Sturmian bounds for H₆⁵⁺ as a piece of the triangular lattice

Nuclei 1–6, each of charge 1, are fixed in the xy plane at (0,2), (2,2), (3,1), (4,0), (6,0) and (7,1), with x in units of 0.75 and y in units of 0.75√3. An electron in ℝ³, at distances r₁, …, r₆ from them, has H = −½Δ − 1/r₁ − … − 1/r₆ in atomic units. We enclose its ground energy E.

Bounds are rounded outwards (lower ones down, upper ones up), and the ratios Mv/v up for E's lower bound and down for its upper one. Gaps and percentages of −E come from the printed bounds.

The point group is Cs, and no two sites are equivalent. The table gives the distances Rᵢⱼ, the potential of the other charges Zⱼ, and ⟨H⟩ (rounded up) in each nucleus's own 1s orbital. Distances, overlaps and matrices are shown rounded, but used unrounded.
site | to 1 | to 2 | to 3 | to 4 | to 5 | to 6 | Σ Zⱼ/Rᵢⱼ | 1s energy
1 | 0 | 1.5 | 2.60 | 3.97 | 5.20 | 5.41 | 1.68 | −2.08
2 | 1.5 | 0 | 1.5 | 3 | 3.97 | 3.97 | 2.17 | −2.50
3 | 2.60 | 1.5 | 0 | 1.5 | 2.60 | 3 | 2.44 | −2.75
4 | 3.97 | 3 | 1.5 | 0 | 1.5 | 2.60 | 2.30 | −2.62
5 | 5.20 | 3.97 | 2.60 | 1.5 | 0 | 1.5 | 2.16 | −2.48
6 | 5.41 | 3.97 | 3 | 2.60 | 1.5 | 0 | 1.82 | −2.22
Site 3 gives E ≤ −2.75, and merging all 6 units of charge gives E ≥ −18.

In the inner product of −½Δ + k²/2, k/rᵢ = Σₙ Pᵢₙ/n, where Pᵢₙ projects on the n² Sturmians of shell n about site i (hydrogen orbitals, all with exponent k). So H ≥ −k²/2 exactly when K = Σ ZᵢPᵢₙ/n is at most k (Birman–Schwinger). Past shell N, replacing 1/n by 1/(N+1) raises K and gives a lower bound on E, while replacing it by 0 gives an upper bound. As Σₙ Pᵢₙ = 1, either leaves a finite matrix.

For N = 1, K ≤ 3 + ½Σ ZᵢPᵢ₁, and that sum's nonzero eigenvalues are those of Mᵢⱼ = S(Rᵢⱼ)Zⱼ, with the overlap S(R) = (1+kR)e^(−kR). For a positive v, the top one lies between the least and greatest (Mv)ᵢ/vᵢ (Collatz–Wielandt). At k = 3.6, S(1.5) = 0.029, S(2.60) = 0.00090 and the rest are under 0.0005. Here are M and a v:
M | 1 | 2 | 3 | 4 | 5 | 6 | v | Mv/v
1 | 1 | 0.029 | 0.001 | <0.001 | <0.001 | <0.001 | 1 | 1.030
2 | 0.029 | 1 | 0.029 | <0.001 | <0.001 | <0.001 | 1 | 1.059
3 | 0.001 | 0.029 | 1 | 0.029 | 0.001 | <0.001 | 1 | 1.060
4 | <0.001 | <0.001 | 0.029 | 1 | 0.029 | 0.001 | 1 | 1.059
5 | <0.001 | <0.001 | 0.001 | 0.029 | 1 | 0.029 | 1 | 1.059
6 | <0.001 | <0.001 | <0.001 | 0.001 | 0.029 | 1 | 1 | 1.031
So K ≤ 3 + 1.060/2 ≤ 3.6, and E ≥ −6.48.
For the upper bound, K ≥ Σ ZᵢPᵢ₁. At k = 1.62, S(1.5) = 0.302, S(2.60) = 0.077, S(3) = 0.045, S(3.97) = 0.012, S(5.20) = 0.0021 and S(5.41) = 0.0015. Here are M and a v:
M | 1 | 2 | 3 | 4 | 5 | 6 | v | Mv/v
1 | 1 | 0.302 | 0.077 | 0.012 | 0.002 | 0.002 | 3 | 1.718
2 | 0.302 | 1 | 0.302 | 0.045 | 0.012 | 0.012 | 5 | 1.691
3 | 0.077 | 0.302 | 1 | 0.302 | 0.077 | 0.045 | 7 | 1.643
4 | 0.012 | 0.045 | 0.302 | 1 | 0.302 | 0.077 | 7 | 1.642
5 | 0.002 | 0.012 | 0.077 | 0.302 | 1 | 0.302 | 6 | 1.654
6 | 0.002 | 0.012 | 0.045 | 0.077 | 0.302 | 1 | 4 | 1.684
So K reaches 1.642 ≥ 1.62, and E ≤ −1.3122.

More shells, with k tuned, give these bounds in interval arithmetic. Only functions invariant under Cs are needed, as the ground state is positive.
N | functions | tail 6/(N+1) | lower | upper | gap/(−E) | time
1 | 6 | 3 | −6.23 | −1.34 | 164% | 30 ms
2 | 24 | 2 | −3.94 | −1.90 | 68% | 30 ms
3 | 60 | 3/2 | −3.31 | −2.35 | 32% | 20 ms
4 | 120 | 6/5 | −3.12 | −2.65 | 16% | 30 ms
6 | 336 | 6/7 | −3.023 | −2.927 | 3.2% | 0.1 s
8 | 720 | 2/3 | −3.008 | −2.977 | 1.0% | 0.4 s
11 | 1716 | 1/2 | −3.002 | −2.990 | 0.40% | 3.1 s
From N = 6 to 11 the gap falls like N^−3.4. The upper bound passes site 3's −2.75 by N = 6. An uncertified Ritz calculation in 294 Gaussians gives −2.998.

A cut only misprices the weight beyond it. Here, uncertified, are the N = 11 trial state's weights ⟨Pᵢₙ⟩ in percent, the Gaussians' ⟨1/rᵢ⟩ = −∂E/∂Zᵢ, and the same derivative of the N = 2 lower bound.
site | n=1 | 2 | 3 | 4 | 5 | 6 | 7 | n>7 | ⟨1/rᵢ⟩ | at N=2
1 | 1.1 | 4.3 | 11.7 | 19.4 | 21.9 | 18.2 | 11.0 | 12.4 | 0.340 | 0.861
2 | 10.0 | 16.8 | 23.4 | 22.3 | 14.1 | 7.1 | 2.6 | 3.7 | 0.558 | 1.04
3 | 38.5 | 30.3 | 19.6 | 7.3 | 2.5 | 0.7 | 0.3 | 0.8 | 0.960 | 1.29
4 | 29.1 | 32.6 | 21.8 | 10.3 | 3.4 | 1.2 | 0.5 | 1.1 | 0.866 | 1.32
5 | 12.0 | 20.0 | 24.3 | 20.1 | 11.9 | 5.8 | 2.5 | 3.4 | 0.604 | 1.18
6 | 2.9 | 9.0 | 20.2 | 26.9 | 21.8 | 10.2 | 3.7 | 5.3 | 0.429 | 0.916
So ⟨−½Δ⟩ ≈ −2.998 + 0.340 + 0.558 + 0.960 + 0.866 + 0.604 + 0.429 ≈ 0.76. Cutting only some sites from 8 shells to 2 drops the lower bound from −3.008 to −3.243 for {1} (7.9% of −E), −3.179 for {6} (5.7%), −3.148 for {2} (4.7%), −3.133 for {5} (4.2%), −3.052 for {4} (1.5%) and −3.040 for {3} (1.1%).

Taking one nucleus away, with the others fixed, releases its repulsion less the rise in E:
removed | N | new E | repulsion lost | net energy released
1 | 10 | [−2.7030, −2.6939] | [1.680, 1.681] | [1.371, 1.394]
2 | 10 | [−2.589, −2.574] | [2.170, 2.171] | [1.742, 1.770]
3 | 10 | [−2.348, −2.326] | [2.436, 2.437] | [1.760, 1.795]
4 | 10 | [−2.400, −2.384] | [2.303, 2.304] | [1.685, 1.714]
5 | 10 | [−2.567, −2.555] | [2.162, 2.163] | [1.715, 1.740]
6 | 12 | [−2.6292, −2.6227] | [1.821, 1.822] | [1.441, 1.462]
These bounds don't decide whether losing 2 or 3 releases most.